Ground-state bootstrap of two coupled Kerr oscillators with two-photon driving

Bosonic modes a and b have, with no cut-off on the number of quanta,
  H = a†²a² + a†a + 0.5b†²b² − b†b + (b†² + b²) + 0.25(a†b + b†a).
Bound its lowest eigenvalue E₀ on both sides.

Bounds, including derived ones, are rounded outwards (lower ones down, upper ones up). Widths and growth factors come from the printed numbers, and keep two significant digits.

Means are taken in a ground state, averaged over (a, b) → (−a, −b) and complex conjugation, so they are real. The equations of motion are
  [a, H] = 2a†a² + a + 0.25b
  [b, H] = b†b² + 0.25a + 2b† − b
Stationarity, ⟨[O, H]⟩ = 0, gives
  O = a²: 4⟨a†a³⟩ + 4⟨a²⟩ + 0.5⟨ab⟩ = 0
  O = a†b: −2⟨a†b†a²⟩ + ⟨b†²ab⟩ + 0.25⟨a†a⟩ + 2⟨ab⟩ − 2⟨b†a⟩ − 0.25⟨b†b⟩ = 0
  O = ab: 2⟨a†a²b⟩ + ⟨b†ab²⟩ + 0.25⟨a²⟩ + 2⟨b†a⟩ + 0.25⟨b²⟩ = 0
  O = b²: 2⟨b†b³⟩ + 0.5⟨ab⟩ − ⟨b²⟩ + 4⟨b†b⟩ + 2 = 0
No operator lowers the ground energy, so ⟨O†[H, O]⟩ ≥ 0:
  O = a: −2⟨a†²a²⟩ − ⟨a†a⟩ − 0.25⟨b†a⟩ ≥ 0
  O = a†: 2⟨a†²a²⟩ + 5⟨a†a⟩ + 0.25⟨b†a⟩ + 1 ≥ 0
  O = b: −⟨b†²b²⟩ − 0.25⟨b†a⟩ − 2⟨b²⟩ + ⟨b†b⟩ ≥ 0
  O = b†: ⟨b†²b²⟩ + 0.25⟨b†a⟩ + 2⟨b²⟩ + ⟨b†b⟩ − 1 ≥ 0
  O = a†a: −0.25⟨b†a⟩ ≥ 0
  O = a†b: 2⟨a†²b†a²b⟩ − ⟨a†b†²ab²⟩ − 0.25⟨a†b†a²⟩ − 2⟨a†ab²⟩ + 6⟨a†b†ab⟩ + 0.25⟨b†²ab⟩ − ⟨b†²b²⟩ − 0.25⟨b†a⟩ − 2⟨b²⟩ + 2⟨b†b⟩ ≥ 0

By themselves, squares O†O with O above degree 2 add nothing, since their leading terms can't cancel. They count in the rows that impose both ⟨O†O⟩ ≥ 0 and ⟨O†[H, O]⟩ ≥ 0. The table has the least and greatest ⟨H⟩ that the constraints allow, for all O up to a degree, from exactly checked semidefinite duals. The width between them is relative to 0.0751, the best upper bound's gain over the best coherent state, whose energy is about −4.6669.

constraints | free moments | lower | upper | width | seconds
squares only | 25 | −4.8265 | none | — | 0.04
both, degree 2 | 35 | −4.8264 | −1.8827 | 39 | 0.1
both, degree 3 | 76 | −4.7620 | −4.7106 | 0.68 | 0.6
both, degree 4 | 138 | −4.742020045 | −4.74148 | 0.0072 | 7
both, degree 5 | 225 | −4.7420200167 | −4.7420200165 | 2.7×10⁻⁹ | 71

A trial state with 30 oscillator states a mode gives E₀ ≤ −4.7420200166. With constraints left out at degree 4, each bound's distance from the opposite end of the best interval, [−4.7420200167, −4.7420200166], grows by the factor in brackets:

restriction | lower | upper
O above degree 2 only annihilates | −4.7672 (×8.9×10⁵) | −4.6861 (×100)
O above degree 2 has at most one creation operator | −4.74223 (×7400) | −4.74132 (×1.3)
no O above degree 2 mixes modes | −4.74220 (×6300) | −4.7365 (×10)
⟨O†[H, O]⟩ ≥ 0 only to degree 3, stationarity kept | −4.74202014 (×4.3) | −4.74148 (×1.0)
⟨O†O⟩ only to degree 3 | −4.7441 (×73000) | −4.7407 (×2.4)

With ⟨H⟩ at most the trial state's energy, the constraints bound other means, beside uncertified values.

mean of | certified at degree 4 | an optimum with squares only
a†a | [0.14984, 0.14985] | 0.14
b†b | [3.16867, 3.16869] | 3.21
a†²a² | [0.006629, 0.006630] | 0.0058
a†² + a² | [−0.15746, −0.15745] | −0.15
a†b + b†a | [−1.35477, −1.35476] | −1.33
a†b† + ab | [1.33057, 1.33058] | 1.28
a†b†ab | [0.46285, 0.46286] | 0.43

The best coherent state, rounded to a = −0.4i and b = 1.7i, gives E₀ ≤ −4.6483. The ratio ⟨a†²a²⟩/⟨a†a⟩² is in [0.2952, 0.2953], so the number distribution is narrower than Poisson's. The covariance of a†a and b†b is negative, in [−0.01198, −0.01193].